A one-dimensional cluster A₂BC with contact forces

The real line holds two bosons A of mass 1, one particle B of mass 1 and one particle C of mass 3. H = Σpᵢ²/2mᵢ + Σgᵢⱼδ(xᵢ − xⱼ) over six pairs (ħ = 1), where g(AA) = −1, g(AB) = −2, g(AC) = −4 and g(BC) = −1. Is A₂BC stable, and where is the bottom E of its spectrum?

Decimal bounds, including those on the margin of stability, are rounded outwards (lower ones down, upper ones up). Percentages come from the printed bounds.

A pair of reduced mass μ has the cusp exp(−κ|x|), with κ = −μg: κ(AA) = 1 × 1/2 = 1/2, κ(AB) = 2 × 1/2 = 1, κ(AC) = 4 × 3/4 = 3 and κ(BC) = 1 × 3/4 = 3/4. So A₂ is bound at −½ × 1/2 × 1 = −1/4, AB is bound at −½ × 1 × 2 = −1, AC is bound at −½ × 3 × 4 = −6 and BC is bound at −½ × 3/4 × 1 = −3/8.

Hall–Post: the internal kinetic energy is the sum of the pairs' relative ones with weights (mᵢ + mⱼ)/6, and each weight divides that pair's energy. That gives E ≥ −(1/4)/(1/3) − 2 × 1/(1/3) − 2 × 6/(2/3) − (3/8)/(2/3) = −405/16 = −25.3125.

Barta: E is at least the least Hψ/ψ of any positive ψ. The product ψ of the six cusps cancels every δ, and decays in each gap at the rate a = Σκ of the pairs spanning it. With vᵢ = −∂ᵢ ln ψ/mᵢ, the six orderings up to reflection have
ordering | a | v | Hψ/ψ = −Σ½mv² | probability, rounded to sum to 1
AABC | 9/2, 8, 27/4 | −9/2, −7/2, 5/4, 9/4 | −81/8 − 49/8 − 25/32 − 243/32 = −197/8 | 0.0741
AACB | 9/2, 8, 11/4 | −9/2, −7/2, 7/4, 11/4 | −81/8 − 49/8 − 147/32 − 121/32 = −197/8 | 0.1819
ABAC | 9/2, 21/4, 27/4 | −9/2, −3/4, −3/2, 9/4 | −81/8 − 9/32 − 9/8 − 243/32 = −153/8 | 0.1129
ABCA | 9/2, 21/4, 9/2 | −9/2, −3/4, 1/4, 9/2 | −81/8 − 9/32 − 3/32 − 81/8 = −165/8 | 0.1693
ACAB | 9/2, 21/4, 11/4 | −9/2, −1/4, 5/2, 11/4 | −81/8 − 3/32 − 25/8 − 121/32 = −137/8 | 0.2771
BAAC | 11/4, 21/4, 27/4 | −11/4, −5/2, −3/2, 9/4 | −121/32 − 25/8 − 9/8 − 243/32 = −125/8 | 0.1847
The least value, in AABC and AACB, proves E ≥ −197/8 = −24.6250. The probabilities go as 1/Πa, and averaging with their unrounded values gives E ≤ −244275/12472 ≤ −19.5858.

The v need not be a gradient. Squaring ∂ᵢ + mᵢvᵢ proves E ≥ −max Σ½mv² whenever the separation speeds of two neighbours, before and after their exchange, add up to at least −2g: 2 for AA, 4 for AB, 8 for AC and 2 for BC. The optimum rounds to this, with v reversed and negated in mirror images.
ordering | v | Σ½mv²
AABC | −4.08, −3.08, 1.1, 2.03 | 19.85275
AACB | −4.07, −3.07, 1.52, 2.59 | 19.81455
ABAC | −4.39, −1.26, −1.44, 2.36 | 19.82105
ABCA | −4.38, −0.76, 0.24, 4.44 | 19.8242
ACAB | −4.48, −0.55, 2.86, 3.24 | 19.82755
BAAC | −3.43, −2.56, −1.56, 2.51 | 19.8262
In ACAB, for instance, AC has 3.93 + 4.07 = 8 with CAAB, CA has 3.41 + 4.59 = 8 with AACB and AB has 0.38 + 3.62 = 4 with ACBA. Hence E ≥ −19.85275.

For an upper bound, let the rate in a gap depend freely on the two groups that it separates: a = 4.4 for A–ABC, 3 for B–A₂C, 7 for C–A₂B, 7.6 for A₂–BC and 5.6 for AB–AC.
ordering | probability, rounded to sum to 1 | v | Σ½mv² | contacts Σga
AABC | 0.0833 | −4.4, −3.2, 0.6, 7/3 | 23.15 | −4.4 − 15.2 − 7 = −26.6
AACB | 0.1943 | −4.4, −3.2, 23/15, 3 | 22.83 | −4.4 − 30.4 − 3 = −37.8
ABAC | 0.1130 | −4.4, −1.2, −1.4, 7/3 | 19.55 | −8.8 − 11.2 − 28 = −48
ABCA | 0.1798 | −4.4, −1.2, 0.4, 4.4 | 20.32 | −8.8 − 5.6 − 17.6 = −32
ACAB | 0.2638 | −4.4, −0.4, 2.6, 3 | 17.80 | −17.6 − 22.4 − 6 = −46
BAAC | 0.1658 | −3, −2.6, −1.4, 7/3 | 17.03 | −6 − 5.6 − 28 = −39.6
The unrounded entries give E ≤ −19.6936, and sums of 3, 8 and 24 such functions, with identical particles told apart and then symmetrized, give −19.7176, −19.7405 and −19.7481 (0.64 s).

Against E ≤ −19.7481, relative gaps are 28% for Hall–Post, 25% for Barta and 0.39% for the unrounded v, whose bound is −19.8255 (9 ms). Uncertified, the optimum's multipliers (and the trial state) give probability 0.249 (0.261) to ACAB, 0.213 (0.202) to AACB and 0.184 (0.178) to ABCA, the trial state's three likeliest orderings, while ⟨δ⟩ is 2.12 (2.14) for AA, 1.97 (1.94) for AB, 3.45 (3.44) for AC and 2.05 (2.11) for BC.

The same bound on the fragments gives thresholds of at least −13.9066 for B + A₂C, at least −8.6589 for A + ABC, −7 for AB + AC, at least −2.8728 for C + A₂B and −5/8 for A₂ + BC. So A₂BC is stable, by at least 5.8415, or about 30% of |E|.